Two atoms in a one-dimensional trap with a point barrier

Atoms A and B of masses 6 and 1 move on a continuous line, each in a harmonic trap with ħ = ω = 1, at whose centre sits a fixed point barrier C. Pairs repel by gδ(x − x′), with g(AB) = 2, g(AC) = 1 and g(BC) = 1. E is the second level of even parity.

Bounds are rounded outwards (lower ones down, upper ones up). Gaps come from the printed numbers.

In mass-scaled coordinates this is a plane oscillator, where a pair of reduced mass μ makes a δ line of strength γ = g√μ: 2√(6/7) = 1.8516 for AB, 1√6 = 2.4495 for AC and 1√1 = 1.0000 for BC. Each ordering fills a wedge of angle φ, with cos²φ = (6/7) × 6/6² = 1/7 (67.792°) for BAC, cos²φ = (6/7) × 1/1² = 6/7 (22.208°) for ABC and φ = 90° for ACB. Free levels are 1, 3, 3, 3, 5, 5, 5, 5, …, and hard cores on all three pairs give 1 + 180°/67.792° in BAC, so 3 ≤ E ≤ 3.656.

In the free states with (2, 0), (1, 1) and (0, 2) quanta along and across AB, √π V = 1.8516 × [[1, 0, 0], [0, 0, 0], [0, 0, 1/2]] + 2.4495 × [[19/49, −0.1414, 9/49], [−0.1414, 18/49, 0.3888], [9/49, 0.3888, 73/98]] + 1.0000 × [[73/98, −0.3888, 9/49], [−0.3888, 18/49, 0.1414], [9/49, 0.1414, 19/49]] ≈ [[3.546, −0.735, 0.634], [−0.735, 1.267, 1.094], [0.634, 1.094, 3.138]], with eigenvalues 0.477, 3.464 and 4.010, so first order estimates 3 + 0.477/√π = 3.269.

Weinstein weakens each line by letting it act on only n Hermite modes. With G their free resolvent, each negative eigenvalue of 1/γ + G(ε) is a level lifted above ε. Take ε = 3.03 and the mode exp(−x²/2), which leaves 2.53 for the motion across. On one line G = Γ(−1.015)/2Γ(−0.515) = −9.3422. Between lines √π G = Σⱼ C(2j, j) 4⁻ʲ cos²ʲφ/(2j + 1 − ε):
AB and AC: −1/2.03 − (1/14)/0.03 + (3/392)/1.97 + (5/5488)/3.97 + 0.000114/5.97 + …, so the whole series gives G = −1.6189
AB and BC: −1/2.03 − (3/7)/0.03 + (27/98)/1.97 + (135/686)/3.97 + (405/2744)/5.97 + …, so G = −8.1916
AC and BC: −1/2.03, so G = −0.2779.
On AB, AC and BC, 1/γ + G = [[0.5401 − 9.3422, −1.6189, −8.1916], [−1.6189, 0.4082 − 9.3422, −0.2779], [−8.1916, −0.2779, 1.0000 − 9.3422]], with eigenvalues −17.0, −8.81 and −0.276. Of four free levels under 3.03, one can stay, so E ≥ 3.03. At 3.08, [[−2.915, −0.773, −3.145], [−0.773, −3.046, −0.271], [−3.145, −0.271, −2.455]] lifts two of four, too few.

Rayleigh–Ritz with polynomials in each wedge's polar coordinates gives upper bounds. Gaps are relative to the shift from 3, about 0.225.
n | trial functions | lower | upper | gap | time
1 | hard cores | 3.03 | 3.66 | 280% | 0.12 s
2 | 19 | 3.221 | 3.238 | 7.6% | 0.15 s
4 | 61 | 3.22457 | 3.22495 | 0.17% | 0.21 s
8 | 127 | 3.224846 | 3.224923 | 0.034% | 0.37 s
16 | 271 | 3.224900 | 3.224923 | 0.010% | 0.91 s
32 | 433 | 3.2249154 | 3.2249221 | 0.0030% | 3.5 s
So 3.2249154 ≤ E ≤ 3.2249221. Eight modes give 3.000 without AB (whose trial ⟨V⟩ is 0.115), 3.100 without AC (whose trial ⟨V⟩ is 0.062) and 3.218 without BC (whose trial ⟨V⟩ is 0.003).

The same methods enclose the other low levels of this symmetry.
level | free | bounds (lower at n = 8) | all cores hard
lowest | 1 | [2.3702, 2.3716] | 1 + 180°/90.000° ≈ 3.000 in ACB
third | 3 | [4.14113, 4.14155] | 3 + 180°/90.000° ≈ 5.000 in ACB
fourth | 3 | [4.2461, 4.2492] | 1 + 360°/90.000° ≈ 5.000 in ACB
fifth | 5 | [5.19096, 5.19113] | 3 + 180°/67.792° ≈ 5.655 in BAC
sixth | 5 | [5.498228, 5.498240] | 1 + 360°/67.792° ≈ 6.310 in BAC

Scaling all couplings:
g(AB), g(AC), g(BC) | lower at n = 16 | upper
0.2, 0.1, 0.1 | 3.0264177 | 3.0264178
1, 0.5, 0.5 | 3.1231778 | 3.1231838
4, 2, 2 | 3.362265 | 3.362300
20, 10, 10 | 3.581728 | 3.581743